Local energies for the spin-1/2 XXZ model on a strip of three triangles

The bonds ⟨ij⟩ are 1–2, 1–3, 2–3, 2–4, 3–4, 3–5, 4–5. H = Σ J [Δ SᵢᶻSⱼᶻ − SᵢˣSⱼˣ − SᵢʸSⱼʸ], in the sector whose total Sᶻ is N below its maximum. Enclose the lowest eigenvalue E₀ for
  (a) N = 2; J = 4; Δ = −1/2
  (b) N = 2; J = 8 on 2–4, 16 on 1–2, 4–5 and 4 elsewhere; Δ = 1/2
  (c) N = 2; J = 4; Δ = 1

Bounds are rounded outwards (lower ones down, upper ones up). Percentages come from the rounded numbers as printed.

(a) No off-diagonal element is positive, so by Perron–Frobenius some ground state is nonnegative and has every symmetry. Up to the site permutation (1 5)(2 4), the amplitudes (with their weights) are ψ₁ on ↓↓↑↑↑ (2), ψ₂ on ↓↑↓↑↑ (2), ψ₃ on ↓↑↑↓↑ (2), ψ₄ on ↓↑↑↑↓ (1), ψ₅ on ↑↓↓↑↑ (2), ψ₆ on ↑↓↑↓↑ (1). The weight w counts the configurations that share an amplitude. H is symmetric for the squared norm Σ wψ², and ⟨H⟩ = Σ wψ(Hψ)/Σ wψ². On the amplitudes, H acts as
  (Hψ)₁ = −(1/2)ψ₁ − 2ψ₂ − 2ψ₃ − 2ψ₅
  (Hψ)₂ = −2ψ₁ + (1/2)ψ₂ − 2ψ₃ − 2ψ₄ − 2ψ₅
  (Hψ)₃ = −2ψ₁ − 2ψ₂ + (3/2)ψ₃ − 2ψ₄ − 2ψ₅ − 2ψ₆
  (Hψ)₄ = −4ψ₂ − 4ψ₃ + (1/2)ψ₄
  (Hψ)₅ = −2ψ₁ − 2ψ₂ − 2ψ₃ − (1/2)ψ₅ − 2ψ₆
  (Hψ)₆ = −4ψ₃ − 4ψ₅ + (1/2)ψ₆
The row sums are −13/2, −15/2, −17/2, −15/2, −17/2, −15/2, so E₀ ≥ −17/2 (Gershgorin).

For any positive ψ, the lowest level is a weighted average of the entry-by-entry ratios Hψ/ψ, as the overlap of ψ with that nonnegative ground state shows. So the least ratio is a lower bound (Barta), while ⟨H⟩ is an upper bound. ψ = (4, 5, 5, 5, 5, 5) gives Hψ = (−32, −71/2, −81/2, −75/2, −81/2, −75/2), with ratios −8, −7.1, −8.1, −7.5, −8.1, −7.5. The least gives E₀ ≥ −81/10 = −8.1, and ⟨H⟩ = (−256 − 355 − 405 − 375/2 − 405 − 375/2)/(32 + 50 + 50 + 25 + 50 + 25) = −449/58 ≤ −7.7413.

ψ = (15, 17, 19, 18, 19, 19) gives Hψ = (−235/2, −267/2, −295/2, −135, −299/2, −285/2), with ratios of about −7.83, −7.85, −7.76, −7.5, −7.87, −7.5. The least gives E₀ ≥ −299/38 ≥ −7.8685, and ⟨H⟩ = (−3525 − 4539 − 5605 − 2430 − 5681 − 5415/2)/(450 + 578 + 722 + 324 + 722 + 361) ≤ −7.7565.

ψ = (61, 69, 76, 71, 77, 74) gives Hψ = (−949/2, −1071/2, −590, −1089/2, −1197/2, −575), with ratios of about −7.78, −7.76, −7.76, −7.67, −7.77, −7.77. The least gives E₀ ≥ −949/122 ≥ −7.7787, and ⟨H⟩ = (−57889 − 73899 − 89680 − 77319/2 − 92169 − 42550)/(7442 + 9522 + 11552 + 5041 + 11858 + 5476) ≤ −7.7586.

Hence −7.7787 ≤ E₀ ≤ −7.7586, a gap of 0.28% of the trial energy's depth below the best unsymmetrized configuration (at −1/2). Numerically (uncertified) E₀ ≈ −7.7588, so the lower bound has over 99% of the slack.

(b) Now
  (Hψ)₁ = 3ψ₁ − 2ψ₂ − 4ψ₃ − 2ψ₅
  (Hψ)₂ = −2ψ₁ − 2ψ₃ − 2ψ₄ − 8ψ₅
  (Hψ)₃ = −4ψ₁ − 2ψ₂ − 5ψ₃ − 8ψ₄ − 2ψ₅ − 8ψ₆
  (Hψ)₄ = −4ψ₂ − 16ψ₃ − 3ψ₄
  (Hψ)₅ = −2ψ₁ − 8ψ₂ − 2ψ₃ − 6ψ₅ − 2ψ₆
  (Hψ)₆ = −16ψ₃ − 4ψ₅ − 3ψ₆
The row sums are −5, −14, −29, −23, −20, −23, so E₀ ≥ −29.

ψ = (1, 2, 4, 4, 2, 4) gives Hψ = (−21, −34, −96, −84, −46, −84), with ratios −21, −17, −24, −21, −23, −21. The least gives E₀ ≥ −24, and ⟨H⟩ = (−42 − 136 − 768 − 336 − 184 − 336)/(2 + 8 + 32 + 16 + 8 + 16) = −901/41 ≤ −21.9756.

ψ = (3, 5, 13, 12, 6, 12) gives Hψ = (−65, −104, −291, −264, −132, −268), with ratios of about −21.67, −20.8, −22.38, −22, −22, −22.33. The least gives E₀ ≥ −291/13 ≥ −22.3847, and ⟨H⟩ = (−390 − 1040 − 7566 − 3168 − 1584 − 3216)/(18 + 50 + 338 + 144 + 72 + 144) = −8482/383 ≤ −22.1462.

ψ = (12, 19, 54, 49, 24, 50) gives Hψ = (−266, −422, −1196, −1087, −528, −1110), with ratios of about −22.17, −22.21, −22.15, −22.18, −22, −22.2. The least gives E₀ ≥ −422/19 ≥ −22.2106, and ⟨H⟩ = (−6384 − 16036 − 129168 − 53263 − 25344 − 55500)/(288 + 722 + 5832 + 2401 + 1152 + 2500) ≤ −22.1554.

Hence −22.2106 ≤ E₀ ≤ −22.1554, a gap of 0.32% of the trial energy's depth below the best unsymmetrized configuration (at −5). Numerically E₀ ≈ −22.1556, so the lower bound has over 99% of the slack.

(c) Now
  (Hψ)₁ = ψ₁ − 2ψ₂ − 2ψ₃ − 2ψ₅
  (Hψ)₂ = −2ψ₁ − ψ₂ − 2ψ₃ − 2ψ₄ − 2ψ₅
  (Hψ)₃ = −2ψ₁ − 2ψ₂ − 3ψ₃ − 2ψ₄ − 2ψ₅ − 2ψ₆
  (Hψ)₄ = −4ψ₂ − 4ψ₃ − ψ₄
  (Hψ)₅ = −2ψ₁ − 2ψ₂ − 2ψ₃ − 5ψ₅ − 2ψ₆
  (Hψ)₆ = −4ψ₃ − 4ψ₅ − ψ₆
The row sums are −5, −9, −13, −9, −13, −9, so E₀ ≥ −13.

ψ = (3, 4, 6, 4, 6, 5) gives Hψ = (−29, −42, −62, −44, −66, −53), with ratios of about −9.67, −10.5, −10.33, −11, −11, −10.6. The least gives E₀ ≥ −11, and ⟨H⟩ = (−174 − 336 − 744 − 176 − 792 − 265)/(18 + 32 + 72 + 16 + 72 + 25) = −2487/235 ≤ −10.5829.

ψ = (7, 10, 14, 10, 15, 12) gives Hψ = (−71, −102, −150, −106, −161, −128), with ratios of about −10.14, −10.2, −10.71, −10.6, −10.73, −10.67. The least gives E₀ ≥ −161/15 ≥ −10.7334, and ⟨H⟩ = (−994 − 2040 − 4200 − 1060 − 4830 − 1536)/(98 + 200 + 392 + 100 + 450 + 144) = −3665/346 ≤ −10.5924.

ψ = (37, 53, 78, 55, 84, 68) gives Hψ = (−393, −561, −828, −579, −892, −716), with ratios of about −10.62, −10.58, −10.62, −10.53, −10.62, −10.53. The least gives E₀ ≥ −393/37 ≥ −10.6217, and ⟨H⟩ = (−29082 − 59466 − 129168 − 31845 − 149856 − 48688)/(2738 + 5618 + 12168 + 3025 + 14112 + 4624) ≤ −10.5972.

Hence −10.6217 ≤ E₀ ≤ −10.5972, a gap of 0.32% of the trial energy's depth below the best unsymmetrized configuration (at −3). Numerically E₀ ≈ −10.5974, so the lower bound has over 99% of the slack.